Ground-state positivity for a multi-spin Ising model in a transverse field on a tree of five sites

Each site has a spin ½ with Pauli matrices X, Y, Z, and a string is a product of these. Without a trial state, bound ⟨O⟩ from below in every ground state, for
  (a) H = −2Z₂Z₄Z₅ − Z₁Z₂Z₃ + Z₁Z₂Z₄ + Z₂Z₃Z₄ − 2X₁ − 4X₂ − 2X₃ − 4X₄ − 3X₅
    O = X₅
  (b) H = Z₂Z₄Z₅ + 2Z₁Z₂Z₃ + 3Z₁Z₂Z₄ + 3Z₂Z₃Z₄ − 4X₁ − X₂ − 4X₃ − X₄ − 2X₅
    O = −Z₂Z₄Z₅
  (c) H = −2Z₂Z₄Z₅ − 2Z₁Z₂Z₃ − 2Z₁Z₂Z₄ − 2Z₂Z₃Z₄ − X₁ − X₂ − X₃ − X₄ − X₅
    O = X₁
  (d) H = −3Z₂Z₄Z₅ + Z₁Z₂Z₃ + Z₁Z₂Z₄ + Z₂Z₃Z₄ − 3X₁ − X₂ − 3X₃ − 2X₄ − 3X₅
    O = X₃

Lower bounds are rounded down. Percentages come from the rounded numbers as printed.

(a) No operator A can lower a ground state's energy E₀, so ⟨A†[H, A]⟩ = ⟨A†(H − E₀)A⟩ ≥ 0. Write Re for the Hermitian part. Squares have nonnegative means in any state. Take
  A₁ = 9Z₅ − 7iY₅
    [H, A₁] = 28Z₂Z₄X₅ + 54iY₅ − 42Z₅
    Re(A₁†[H, A₁]) = −756 + 196Z₂Z₄Z₅ + 780X₅
  A₂ = 4X₅ − 6Z₂Z₄Z₅ + 7iZ₂Z₄Y₅
    A₂†A₂ = 101 − 56Z₂Z₄Z₅ − 84X₅
Let W = 2Re(A₁†[H, A₁]) + 7A₂†A₂, and compare it with O term by term:
operator | coefficient in W | in 972·O
X₅ | 2·780 + 7·(−84) = 972 | 972
Z₂Z₄Z₅ | 2·196 + 7·(−56) = 0 | 0
1 | 2·(−756) + 7·101 = −805 | 0
So 972·O = W + 805. As ⟨W⟩ ≥ 0, ⟨O⟩ ≥ 805/972 ≥ 0.8281.

Numerically (uncertified) the mean is 0.982, of which the bound proves 84%.

(b) Take
  A₁ = 4X₅ − iZ₂Z₄Y₅
    [H, A₁] = 8iZ₂Z₄Y₅ − 2X₅ + 2Y₂Z₄Y₅ + 2Z₂Y₄Y₅ − 4Z₂Z₄Z₅
    Re(A₁†[H, A₁]) = −16 − 34Z₂Z₄Z₅ + 2X₂ + 2X₄ + 4X₅
  A₂ = 1 − 3X₂ + iY₂Z₄Z₅ + 2X₂X₅
    A₂†A₂ = 15 + 6Z₂Z₄Z₅ − 6X₂ − 12X₅ + 4X₂X₅
Let W = 3Re(A₁†[H, A₁]) + A₂†A₂:
operator | in W | in 96·O
Z₂Z₄Z₅ | 3·(−34) + 6 = −96 | −96
X₂ | 3·2 − 6 = 0 | 0
X₄ | 3·2 = 6 | 0
X₅ | 3·4 − 12 = 0 | 0
X₂X₅ | 4 | 0
1 | 3·(−16) + 15 = −33 | 0
So 96·O = W + 33 − 6X₄ − 4X₂X₅. As ⟨W⟩ ≥ 0 and no string's mean exceeds 1 in size, ⟨O⟩ ≥ (33 − 6 − 4)/96 = 23/96 ≥ 0.2395.

Numerically the mean is 0.312, of which the bound proves 77%.

(c) Take
  A₁ = 4Z₁ − iY₁
    [H, A₁] = 4X₁Z₂Z₃ + 4X₁Z₂Z₄ + 8iY₁ − 2Z₁
    Re(A₁†[H, A₁]) = −16 + 4Z₁Z₂Z₃ + 4Z₁Z₂Z₄ + 34X₁
  A₂ = 3 − X₁ − Z₁Z₂Z₃ − 2Z₁Z₂Z₄
    A₂² = 15 − 6X₁ − 6Z₁Z₂Z₃ − 12Z₁Z₂Z₄ + 4Z₃Z₄
Let W = 3Re(A₁†[H, A₁]) + A₂²:
operator | in W | in 96·O
X₁ | 3·34 − 6 = 96 | 96
Z₁Z₂Z₃ | 3·4 − 6 = 6 | 0
Z₁Z₂Z₄ | 3·4 − 12 = 0 | 0
Z₃Z₄ | 4 | 0
1 | 3·(−16) + 15 = −33 | 0
So 96·O = W + 33 − 6Z₁Z₂Z₃ − 4Z₃Z₄. Thus ⟨O⟩ ≥ (33 − 6 − 4)/96 = 23/96 ≥ 0.2395.

Numerically the mean is 0.313, of which the bound proves 77%.

(d) A commutator with H has mean 0 in any eigenstate. Take
  A₁ = 9Z₃ − 7iY₃ − Z₂Z₄
    [H, A₁] = −14Z₁Z₂X₃ − 14Z₂X₃Z₄ − 42Z₃ − 2iY₂Z₄ + 54iY₃ − 4iZ₂Y₄
    Re(A₁†[H, A₁]) = −756 − 98Z₁Z₂Z₃ − 56Z₂Z₃Z₄ + 2X₂ + 794X₃ + 4X₄ + 14Z₁X₃Z₄ + 14Y₂Y₃Z₄ + 28Z₂Y₃Y₄
  A₂ = 7 + 7Z₁Z₂Z₃ + Z₂Z₃Z₄ − 6iZ₁Z₂Y₃
    A₂†A₂ = 135 + 98Z₁Z₂Z₃ + 14Z₂Z₃Z₄ + 14Z₁Z₄ − 84X₃ − 12Z₁X₃Z₄
  i[H, Z₂Y₃Z₄]/2 = Z₁X₃Z₄ + X₃ − Y₂Y₃Z₄ + 3Z₂Z₃Z₄ − 2Z₂Y₃Y₄, whose mean is 0
Let W = Re(A₁†[H, A₁]) + A₂†A₂ + 14(i[H, Z₂Y₃Z₄]/2):
operator | in W | in 724·O
X₃ | 794 − 84 + 14 = 724 | 724
Z₁Z₂Z₃ | −98 + 98 = 0 | 0
Z₂Z₃Z₄ | −56 + 14 + 14·3 = 0 | 0
X₂ | 2 | 0
X₄ | 4 | 0
Z₁X₃Z₄ | 14 − 12 + 14 = 16 | 0
Y₂Y₃Z₄ | 14 + 14·(−1) = 0 | 0
Z₂Y₃Y₄ | 28 + 14·(−2) = 0 | 0
Z₁Z₄ | 14 | 0
1 | −756 + 135 = −621 | 0
So 724·O = W + 621 − 2X₂ − 4X₄ − 16Z₁X₃Z₄ − 14Z₁Z₄. Thus ⟨O⟩ ≥ (621 − 2 − 4 − 16 − 14)/724 = 585/724 ≥ 0.8080.

Numerically the mean is 0.970, of which the bound proves 83%.